One electron on the bare nuclei of C₅H₈O₂ (SMILES O=CC1(CO)CC1)

The 15 nuclei of C₅H₈O₂ are fixed by this idealized Z-matrix, in bohr and degrees:
O1
C2 O1 2.3
C3 C2 2.8 O1 121
C4 C3 2.85 C2 116 O1 85
O5 C4 2.7 C3 109 C2 70
C6 C3 2.85 C2 117 O1 −60
C7 C6 2.85 C3 60 C2 −105
H8 C2 2.1 O1 123 C3 180
H9 C4 2.05 C3 112 C2 −170
H10 C4 2.05 C3 111 C2 −50
H11 O5 1.85 C4 107 C3 180
H12 C6 2.05 C3 119 C7 −110
H13 C6 2.05 C3 118 C7 110
H14 C7 2.05 C3 119 C6 −110
H15 C7 2.05 C3 118 C6 110
One nonrelativistic electron in ℝ³ has H = −½Δ − Σ Zᵢ/rᵢ in atomic units. We enclose the deepest levels of this ion, C₅H₈O₂⁵³⁺.

Bounds are rounded outwards (lower ones down, upper ones up). Percentages come from the printed numbers.

Near a nucleus Z, the other 14 attract by Φ + U₁ + U₂ + …, where the multipole Uₗ has the angular mean square (Mₗrˡ)²/(2l+1), so M₁ is the field. Its 1s level should be near e = −Z²/2 − Φ. Distances are shown rounded, but all sums use them unrounded.
O1: Φ = 6/2.3 + 6/4.45 + 6/6.08 + 8/7.42 + 6/5.76 + 6/6.62 + 1/3.87 + 1/7.77 + 1/5.74 + 1/8.82 + 1/7.29 + 1/5.45 + 1/6.95 + 1/8.43 ≈ 9.229, so e ≈ −41.229. The fields, 1.1 from C2, 0.30 from C3, 0.18 from C6, 0.16 from C4 and 10 more, combine to M₁ = 2.06; M₂ = 0.583 and M₃ = 0.218.
C2: Φ = 8/2.3 + 6/2.8 + 6/4.79 + 8/5.75 + 6/4.82 + 6/4.77 + 1/2.1 + 2×1/6.55 + 1/5.19 + 1/7.39 + 1/5.13 + 1/5.09 + 1/6.48 ≈ 12.423, so e ≈ −30.423. The fields, 1.5 from O1, 0.77 from C3, 0.26 from C7, 0.26 from C4 and 10 more, combine to M₁ = 1.31; M₂ = 0.698 and M₃ = 0.380.
C3: Φ = 8/4.45 + 6/2.8 + 3×6/2.85 + 8/4.52 + 1/4.17 + 1/4.09 + 1/4.06 + 1/6.11 + 2×1/4.24 + 2×1/4.22 ≈ 13.868, so e ≈ −31.868. The fields, 0.77 from C2, 0.74 from C4, 0.74 from C6, 0.74 from C7 and 10 more, combine to M₁ = 0.124; M₂ = 0.397 and M₃ = 0.279.
C4: Φ = 8/6.08 + 6/4.79 + 6/2.85 + 8/2.7 + 6/4.87 + 6/4.93 + 1/5.97 + 2×1/2.05 + 1/3.69 + 1/5.20 + 1/6.55 + 1/6.65 + 1/5.27 ≈ 12.185, so e ≈ −30.185. The fields, 1.1 from O5, 0.74 from C3, 0.26 from C2, 0.25 from C6 and 10 more, combine to M₁ = 1.34; M₂ = 0.322 and M₃ = 0.280.
O5: Φ = 8/7.42 + 6/5.75 + 6/4.52 + 6/2.7 + 6/6.99 + 6/6.001 + 1/6.03 + 1/3.87 + 1/3.88 + 1/1.85 + 1/7.57 + 1/8.68 + 1/7.32 + 1/5.90 ≈ 9.305, so e ≈ −41.305. The fields, 0.82 from C4, 0.29 from C3, 0.29 from H11, 0.18 from C2 and 10 more, combine to M₁ = 1.57; M₂ = 0.399 and M₃ = 0.164.
C6: Φ = 8/5.76 + 6/4.82 + 2×6/2.85 + 6/4.87 + 8/6.99 + 1/6.32 + 1/5.05 + 1/5.90 + 1/8.38 + 2×1/2.05 + 2×1/4.26 ≈ 11.312, so e ≈ −29.312. The fields, 0.74 from C3, 0.74 from C7, 0.26 from C2, 0.25 from C4 and 10 more, combine to M₁ = 1.79; M₂ = 0.352 and M₃ = 0.190.
C7: Φ = 8/6.62 + 6/4.77 + 2×6/2.85 + 6/4.93 + 8/6.001 + 1/5.35 + 1/5.32 + 1/6.63 + 1/7.63 + 2×1/4.26 + 2×1/2.05 ≈ 11.328, so e ≈ −29.328. The fields, 0.74 from C3, 0.74 from C6, 0.26 from C2, 0.25 from C4 and 10 more, combine to M₁ = 1.78; M₂ = 0.351 and M₃ = 0.190.

Cutting space into disjoint balls and their exterior, with Neumann conditions, lowers every level. For a nucleus alone in a ball of radius d, the slopes of hydrogen's regular s and p solutions at Zd give floors, in units of Z²: O (d = 1) has its first two levels above −0.501×64 and −0.159×64; C (d = 0.9) has its first two levels above −0.504×36 and −0.183×36; H (d = 0.5) has no level under −3.056. In C3's ball the others attract by at most Σ Z/(distance − 0.9) ≈ 8/3.55 + 6/1.9 + 3×6/1.95 + 8/3.62 + 1/3.27 + 1/3.19 + 1/3.16 + 1/5.21 + 2×1/3.34 + 2×1/3.32, which rounds up to 19.2. The exterior's potential is harmonic, so it is lowest on some ball's surface. For each ball, here are that attraction, the floors under its first two levels, and the floor under the potential on its surface.
ball | others | first | second | surface
O1, O5 | 12.7 | −44.8 | −22.9 | −20.7
C2 | 17.4 | −35.6 | −24.0 | −24.1
C3 | 19.2 | −37.4 | −25.8 | −25.9
C4 | 16.8 | −35.0 | −23.4 | −23.5
C6, C7 | 15.3 | −33.5 | −21.9 | −22.0
H10 (the worst H) | 14.3 | −17.4 | – | −16.3
So at most 7 levels lie under ρ = −25.9, set by C3's surface, and the ground energy is at least −44.8, against −1458 for the united atom.

With that count, Temple's lower bound lies about σ²/(−25.9 − e) under the energy of a trial function with variance σ². A plain 1s has σ² ≈ M₁²/Z² + 9M₂²/2Z⁴ + 45M₃²/Z⁶. The factor 1 + Σ Uₗ(1/(lZ²) + r/((l+1)Z)), over l ≤ L, cancels those multipoles and gains about 9M₁²/4Z⁴ + 15M₂²/2Z⁶ + 525M₃²/8Z⁸.
O1: σ² ≈ 2.06²/64 + 0.583²/910 + 0.218²/5825 ≈ 0.067, and with every remainder bounded it is at most 0.067, costing 0.067/15.3 = 0.0044. Polarizing gains 0.0023 + 9.7×10⁻⁶ + 1.9×10⁻⁷, and leaves σ² ≤ 0.00059, 5.6×10⁻⁵, 4.4×10⁻⁵ for L = 1, 2, 3.
C2: σ² ≈ 1.31²/36 + 0.698²/288 + 0.380²/1037 ≈ 0.050, and with every remainder bounded it is at most 0.051, costing 0.051/4.52 = 0.011. Polarizing gains 0.0030 + 7.8×10⁻⁵ + 5.6×10⁻⁶, and leaves σ² ≤ 0.0020, 0.00031, 0.00012 for L = 1, 2, 3.
C3: σ² ≈ 0.124²/36 + 0.397²/288 + 0.279²/1037 ≈ 0.0010, and with every remainder bounded it is at most 0.0011, costing 0.0011/5.97 = 0.00018. Polarizing gains 2.7×10⁻⁵ + 2.5×10⁻⁵ + 3.0×10⁻⁶, and leaves σ² ≤ 0.00065, 8.6×10⁻⁵, 2.4×10⁻⁶ for L = 1, 2, 3.
C4: σ² ≈ 1.34²/36 + 0.322²/288 + 0.280²/1037 ≈ 0.050, and with every remainder bounded it is at most 0.051, costing 0.051/4.29 = 0.012. Polarizing gains 0.0031 + 1.7×10⁻⁵ + 3.1×10⁻⁶, and leaves σ² ≤ 0.00058, 0.00020, 9.9×10⁻⁵ for L = 1, 2, 3.
O5: σ² ≈ 1.57²/64 + 0.399²/910 + 0.164²/5825 ≈ 0.039, and with every remainder bounded it is at most 0.039, costing 0.039/15.4 = 0.0025. Polarizing gains 0.0014 + 4.6×10⁻⁶ + 1.1×10⁻⁷, and leaves σ² ≤ 0.00026, 2.1×10⁻⁵, 1.6×10⁻⁵ for L = 1, 2, 3.
C6: σ² ≈ 1.79²/36 + 0.352²/288 + 0.190²/1037 ≈ 0.089, and with every remainder bounded it is at most 0.090, costing 0.090/3.41 = 0.026. Polarizing gains 0.0056 + 2.0×10⁻⁵ + 1.4×10⁻⁶, and leaves σ² ≤ 0.0012, 0.00032, 0.00028 for L = 1, 2, 3.
C7: σ² ≈ 1.78²/36 + 0.351²/288 + 0.190²/1037 ≈ 0.088, and with every remainder bounded it is at most 0.090, costing 0.090/3.43 = 0.026. Polarizing gains 0.0055 + 2.0×10⁻⁵ + 1.4×10⁻⁶, and leaves σ² ≤ 0.0012, 0.00032, 0.00028 for L = 1, 2, 3.

Lehmann's method treats the 7 functions together: if (H−λ)(H−ρ) is negative on the span of m of them, m levels lie between λ and ρ. Terms between sites are bounded by Cauchy–Schwarz. This and Ritz's upper bounds take 1.2 s of interval arithmetic. The table has each level's enclosure without polarization, its widths before rounding as L grows, and the best enclosure.
level | near | L=0 | widths at L=1, 2, 3 | best | width/Φ
1 | O5 | [−41.3080, −41.3054] | 2×10⁻⁵, 1×10⁻⁶, 9×10⁻⁷ | [−41.3067869, −41.3067859] | 1×10⁻⁵%
2 | O1 | [−41.2334, −41.2290] | 4×10⁻⁵, 3×10⁻⁶, 2×10⁻⁶ | [−41.231380, −41.231377] | 3×10⁻⁵%
3 | C3 | [−31.86822, −31.86803] | 0.0001, 1×10⁻⁵, 5×10⁻⁷ | [−31.8680880, −31.8680874] | 4×10⁻⁶%
4 | C2 | [−30.435, −30.423] | 0.0004, 7×10⁻⁵, 2×10⁻⁵ | [−30.42639, −30.42635] | 0.0003%
5 | C4 | [−30.198, −30.185] | 0.0001, 4×10⁻⁵, 2×10⁻⁵ | [−30.18839, −30.18836] | 0.0002%
6 | C7 | [−29.355, −29.328] | 0.0003, 0.0001, 0.0001 | [−29.33391, −29.33380] | 0.001%
7 | C6 | [−29.339, −29.312] | 0.0004, 0.0001, 0.0001 | [−29.31788, −29.31778] | 0.0009%

The O levels spread over at least 0.0754, from O5 up to O1. The C levels spread over at least 2.55, from C3 up to C6. To more digits C6's e is in [−29.3121989, −29.3121988], so level 7 lies between 0.00558 and 0.00569 below it. The balls' −44.8 was 8.5% too low.